From DQ towards DQG, one inequality at a time: isofulminic acid (HONC), (10e, 8o)

The model geometry is planar Cs, with these bond lengths in Å: N–O 1.31; C–N 1.17; O–H 0.94. Angles: O–N–C 180°, H–O–N 110°. H is the Coulomb Hamiltonian of 10 electrons in the 8 natural orbitals of a ¹A′ CASSCF/cc-pVDZ solution, with 6 inner orbitals (6 a′) kept full. This finite model is defined by its integrals in double precision, and its lower bounds say nothing about the continuum.

Orbitals (Cs labels; main atomic weights):
1 (a″): O 2pπ
2 (a′): on C; C 2p 47%, C 2s 44%
3 (a′): σ(N–O); O 2p 52%, N 2p 27%
4 (a′): in-plane π(C–N); N 2p 66%, C 2p 32%
5 (a″): π(C–N); N 2p 61%, C 2p 36%
6 (a″): π*(C–N); C 2p 61%, N 2p 33%
7 (a′): in-plane π*(C–N); C 2p 64%, N 2p 30%
8 (a′): σ*(N–O); O 2p 38%, N 2p 25%, N 2s 24%

The determinant Φ with occupations |22222000⟩ lies at −167.6415 hartree. E is H's lowest singlet eigenvalue, in millihartree (mEh) from there, and −E will be called the correlation energy. Starting from the DQ lower bound, how much does each short violated inequality of type G buy?

Energy bounds are rounded outwards (lower ones down, upper ones up). The gaps and percentages that follow come from the printed numbers.

⟨H⟩ is linear in the one- and two-electron density matrices (the moments), so its minimum under conditions that every state obeys is a lower bound, here certified in interval arithmetic. The minimizing moments are called the optimum. With annihilators a, occupations n = a†a and their total N, ⟨B†B⟩ ≥ 0 for any linear combination B of monomials aa (D), a†a† (Q) or a†a (G). The moments are spin-invariant, and obey the sum rules ⟨X(N − 10)⟩ = ⟨XS_z⟩ = 0 for X = 1 or a†a.

Full CI (606 ¹A′ functions) gives a state Ψ with the leading weights |22222000⟩ 0.926, |22211110⟩ 0.019, |22220200⟩ 0.014, |22202020⟩ 0.013, |22022002⟩ 0.0090, |22112011⟩ 0.0027 and occupations 1.996, 1.987, 1.971, 1.948, 1.946, 0.062, 0.057, 0.033. Ψ proves E ≤ −118.51 and is numerically exact, so a lower bound's gap to that is its own slack. DQ gives E ≥ −614.4, a gap of 418% of the correlation energy, and DQG gives E ≥ −131.28 (11%, in 0.4 s). Each step below finds a few monomials that expose a violation in the last optimum, imposes the condition on all their combinations (a small block of its matrix), and minimizes again. Progress is given as a share of the way from DQ to DQG. Moments are uncertified, and those of the DQ optimum include the occupations 1.944, 1.574, 1.923, 1.687, 1.707, 0.349, 0.342, 0.474.

Step 1. The optimum violates G on orbitals 4 [in-plane π(C–N)], 5 [π(C–N)], 6 [π*(C–N)] and 7 [in-plane π*(C–N)]. Take B₁ = a†₇↑a₄↑, B₂ = a†₇↓a₄↓ and B₃ = a†₅↑a₆↑.
rounded mean of | Ψ | DQ
B₁†B₁ = n₄↑(1−n₇↑) = n₄↑ − n₄↑n₇↑ | 0.970 | 0.829
B₂†B₂ = n₄↓(1−n₇↓) = n₄↓ − n₄↓n₇↓ | 0.970 | 0.829
B₃†B₃ = (1−n₅↑)n₆↑ = n₆↑ − n₅↑n₆↑ | 0.026 | 0.147
B₁†B₂ = a†₄↑a₇↑a†₇↓a₄↓ = −a†₄↑a†₇↓a₇↑a₄↓ | 0.009 | 0.008
B₁†B₃ = a†₄↑a₇↑a†₅↑a₆↑ = −a†₄↑a†₅↑a₇↑a₆↑ | −0.054 | −0.364
B₂†B₃ = a†₄↓a₇↓a†₅↑a₆↑ = −a†₄↓a†₅↑a₇↓a₆↑ | −0.078 | −0.349
For B = B₁ + B₂ + 2B₃, the last column gives ⟨B†B⟩ = 0.829 + 0.829 + 4×0.147 + 2×0.008 − 4×0.364 − 4×0.349 = −0.590, against 1.534 in Ψ. Then E ≥ −595.2, up by 19.2, and 4.0% of the way.

Step 2. The optimum violates G on orbitals 2 [on C], 4 [in-plane π(C–N)], 5 [π(C–N)], 6 [π*(C–N)], 7 [in-plane π*(C–N)] and 8 [σ*(N–O)]. Take B₁ = a†₈↓a₂↓, B₂ = a†₅↑a₆↑ and B₃ = a†₄↑a₇↑.
rounded mean of | Ψ | after step 1
B₁†B₁ = n₂↓(1−n₈↓) = n₂↓ − n₂↓n₈↓ | 0.979 | 0.750
B₂†B₂ = (1−n₅↑)n₆↑ = n₆↑ − n₅↑n₆↑ | 0.026 | 0.159
B₃†B₃ = (1−n₄↑)n₇↑ = n₇↑ − n₄↑n₇↑ | 0.024 | 0.152
B₁†B₂ = a†₂↓a₈↓a†₅↑a₆↑ = −a†₂↓a†₅↑a₈↓a₆↑ | −0.019 | −0.321
B₁†B₃ = a†₂↓a₈↓a†₄↑a₇↑ = −a†₂↓a†₄↑a₈↓a₇↑ | −0.017 | −0.320
B₂†B₃ = a†₆↑a₅↑a†₄↑a₇↑ = −a†₄↑a†₆↑a₇↑a₅↑ | 0.019 | −0.030
For B = B₁ + B₂ + B₃, the last column gives ⟨B†B⟩ = 0.750 + 0.159 + 0.152 − 2×0.321 − 2×0.320 − 2×0.030 = −0.281, against 0.995 in Ψ. Then E ≥ −587.5, up by 7.7, and 5.6% of the way.

Step 3. The optimum violates G on orbital 5 [π(C–N)]. For B = a†₅↑a₅↓, B†B = (1−n₅↑)n₅↓ = n₅↓ − n₅↑n₅↓ has the mean 0.011 in Ψ, but −0.056 in that optimum. Then E ≥ −585.5, up by 2.0, and 6.0% of the way.

Step 4. The optimum violates G on orbitals 4 [in-plane π(C–N)], 5 [π(C–N)], 6 [π*(C–N)] and 7 [in-plane π*(C–N)]. Take B₁ = a†₆↑a₅↑, B₂ = a†₅↓a₆↓ and B₃ = a†₄↑a₇↑.
rounded mean of | Ψ | after step 3
B₁†B₁ = n₅↑(1−n₆↑) = n₅↑ − n₅↑n₆↑ | 0.968 | 0.798
B₂†B₂ = (1−n₅↓)n₆↓ = n₆↓ − n₅↓n₆↓ | 0.026 | 0.177
B₃†B₃ = (1−n₄↑)n₇↑ = n₇↑ − n₄↑n₇↑ | 0.024 | 0.147
B₁†B₂ = a†₅↑a₆↑a†₅↓a₆↓ = a†₅↑a†₅↓a₆↓a₆↑ | −0.119 | −0.374
B₁†B₃ = a†₅↑a₆↑a†₄↑a₇↑ = −a†₄↑a†₅↑a₇↑a₆↑ | −0.054 | −0.287
B₂†B₃ = a†₆↓a₅↓a†₄↑a₇↑ = −a†₄↑a†₆↓a₇↑a₅↓ | 0.013 | −0.040
For B = B₁ + B₂ + B₃, the last column gives ⟨B†B⟩ = 0.798 + 0.177 + 0.147 − 2×0.374 − 2×0.287 − 2×0.040 = −0.280, against 0.698 in Ψ. Then E ≥ −572.1, up by 13.4, and 8.8% of the way.

Step 5. The optimum violates G on orbitals 5 [π(C–N)], 6 [π*(C–N)] and 8 [σ*(N–O)]. Take B₁ = a†₅↑a₈↓ and B₂ = a†₆↑a₈↓.
rounded mean of | Ψ | after step 4
B₁†B₁ = (1−n₅↑)n₈↓ = n₈↓ − n₅↑n₈↓ | 0.002 | 0.102
B₂†B₂ = (1−n₆↑)n₈↓ = n₈↓ − n₆↑n₈↓ | 0.014 | 0.021
B₁†B₂ = −n₈↓a†₆↑a₅↑ | 0.000 | −0.147
In the last column the cross term's size exceeds the Cauchy–Schwarz limit √(0.102×0.021) = 0.046. For B = B₁ + B₂, ⟨B†B⟩ = 0.102 + 0.021 − 2×0.147 = −0.171, against 0.016 in Ψ. Then E ≥ −566.7, up by 5.4, and 9.9% of the way.

Step 6. The optimum violates G on orbitals 4 [in-plane π(C–N)], 7 [in-plane π*(C–N)] and 8 [σ*(N–O)]. Take B₁ = a†₇↓a₄↓, B₂ = n₈↑ and B₃ = a†₄↑a₇↑.
rounded mean of | Ψ | after step 5
B₁†B₁ = n₄↓(1−n₇↓) = n₄↓ − n₄↓n₇↓ | 0.970 | 0.821
B₂†B₂ = n₈↑ | 0.017 | 0.250
B₃†B₃ = (1−n₄↑)n₇↑ = n₇↑ − n₄↑n₇↑ | 0.024 | 0.147
B₁†B₂ = n₈↑a†₄↓a₇↓ | 0.000 | 0.131
B₁†B₃ = a†₄↓a₇↓a†₄↑a₇↑ = a†₄↑a†₄↓a₇↓a₇↑ | −0.114 | −0.361
B₂†B₃ = n₈↑a†₄↑a₇↑ | 0.000 | 0.143
For B = B₁ − B₂ + 2B₃, the last column gives ⟨B†B⟩ = 0.821 + 0.250 + 4×0.147 − 2×0.131 − 4×0.361 − 4×0.143 = −0.619, against 0.627 in Ψ. Then E ≥ −551.1, up by 15.6, and 13% of the way.

Step 7. The optimum violates G on orbitals 5 [π(C–N)], 6 [π*(C–N)] and 8 [σ*(N–O)]. Take B₁ = a†₅↑a₈↑ and B₂ = a†₆↑a₈↑.
rounded mean of | Ψ | after step 6
B₁†B₁ = (1−n₅↑)n₈↑ = n₈↑ − n₅↑n₈↑ | 0.001 | 0.118
B₂†B₂ = (1−n₆↑)n₈↑ = n₈↑ − n₆↑n₈↑ | 0.015 | 0.047
B₁†B₂ = −n₈↑a†₆↑a₅↑ | 0.000 | −0.123
In the last column the cross term's size exceeds the Cauchy–Schwarz limit √(0.118×0.047) = 0.074. For B = B₁ + B₂, ⟨B†B⟩ = 0.118 + 0.047 − 2×0.123 = −0.081, against 0.016 in Ψ. Then E ≥ −549.5, up by 1.6, and 13% of the way.

Step 8. The optimum violates G on orbitals 4 [in-plane π(C–N)], 5 [π(C–N)], 6 [π*(C–N)] and 7 [in-plane π*(C–N)]. Take B₁ = a†₆↓a₅↓, B₂ = a†₅↑a₆↑ and B₃ = a†₄↑a₇↑.
rounded mean of | Ψ | after step 7
B₁†B₁ = n₅↓(1−n₆↓) = n₅↓ − n₅↓n₆↓ | 0.968 | 0.794
B₂†B₂ = (1−n₅↑)n₆↑ = n₆↑ − n₅↑n₆↑ | 0.026 | 0.168
B₃†B₃ = (1−n₄↑)n₇↑ = n₇↑ − n₄↑n₇↑ | 0.024 | 0.151
B₁†B₂ = a†₅↓a₆↓a†₅↑a₆↑ = a†₅↑a†₅↓a₆↓a₆↑ | −0.119 | −0.251
B₁†B₃ = a†₅↓a₆↓a†₄↑a₇↑ = −a†₄↑a†₅↓a₇↑a₆↓ | −0.078 | −0.305
B₂†B₃ = a†₆↑a₅↑a†₄↑a₇↑ = −a†₄↑a†₆↑a₇↑a₅↑ | 0.019 | −0.039
For B = B₁ + 2B₂ + 2B₃, the last column gives ⟨B†B⟩ = 0.794 + 4×0.168 + 4×0.151 − 4×0.251 − 4×0.305 − 8×0.039 = −0.466, against 0.532 in Ψ. Then E ≥ −546.0, up by 3.5, and 14% of the way.

Step 9. The optimum violates G on orbitals 7 [in-plane π*(C–N)] and 8 [σ*(N–O)]. For B = a†₈↑a₇↓, B†B = n₇↓(1−n₈↑) = n₇↓ − n₇↓n₈↑ has the mean 0.026 in Ψ, but −0.037 in that optimum. Then E ≥ −545.3, up by 0.7, and 14% of the way.

Step 10. The optimum violates G on orbitals 4 [in-plane π(C–N)], 5 [π(C–N)], 6 [π*(C–N)] and 7 [in-plane π*(C–N)]. Take B₁ = a†₆↑a₄↓ and B₂ = a†₅↑a₇↓.
rounded mean of | Ψ | after step 9
B₁†B₁ = n₄↓(1−n₆↑) = n₄↓ − n₄↓n₆↑ | 0.950 | 0.729
B₂†B₂ = (1−n₅↑)n₇↓ = n₇↓ − n₅↑n₇↓ | 0.008 | 0.073
B₁†B₂ = a†₄↓a₆↑a†₅↑a₇↓ = a†₄↓a†₅↑a₇↓a₆↑ | 0.078 | 0.281
In the last column the cross term's size exceeds the Cauchy–Schwarz limit √(0.729×0.073) = 0.231. For B = B₁ − 2B₂, ⟨B†B⟩ = 0.729 + 4×0.073 − 4×0.281 = −0.103, against 0.670 in Ψ. Then E ≥ −544.2, up by 1.1, and 15% of the way.

Some later steps, taken in the same way:
step | type | the block's lowest eigenvalue | E ≥ | of the way | gap over −E
15 | G | −0.041 | −537.8 | 16% | 354%
20 | G | −0.013 | −534.5 | 17% | 351%
30 | G | −0.015 | −523.8 | 19% | 342%
40 | G | −0.016 | −519.7 | 20% | 339%

At step 10, withdrawing the block of step 1, 2, 3, 4, 5, 6, 7, 8, 9 or 10 would cost 17.8, 5.2, under 0.1, 20.3, 7.0, 21.0, 3.6, 4.6, 1.4 or 1.1 mEh. After step 40, the whole matrix still has an eigenvalue of −1.1 in G.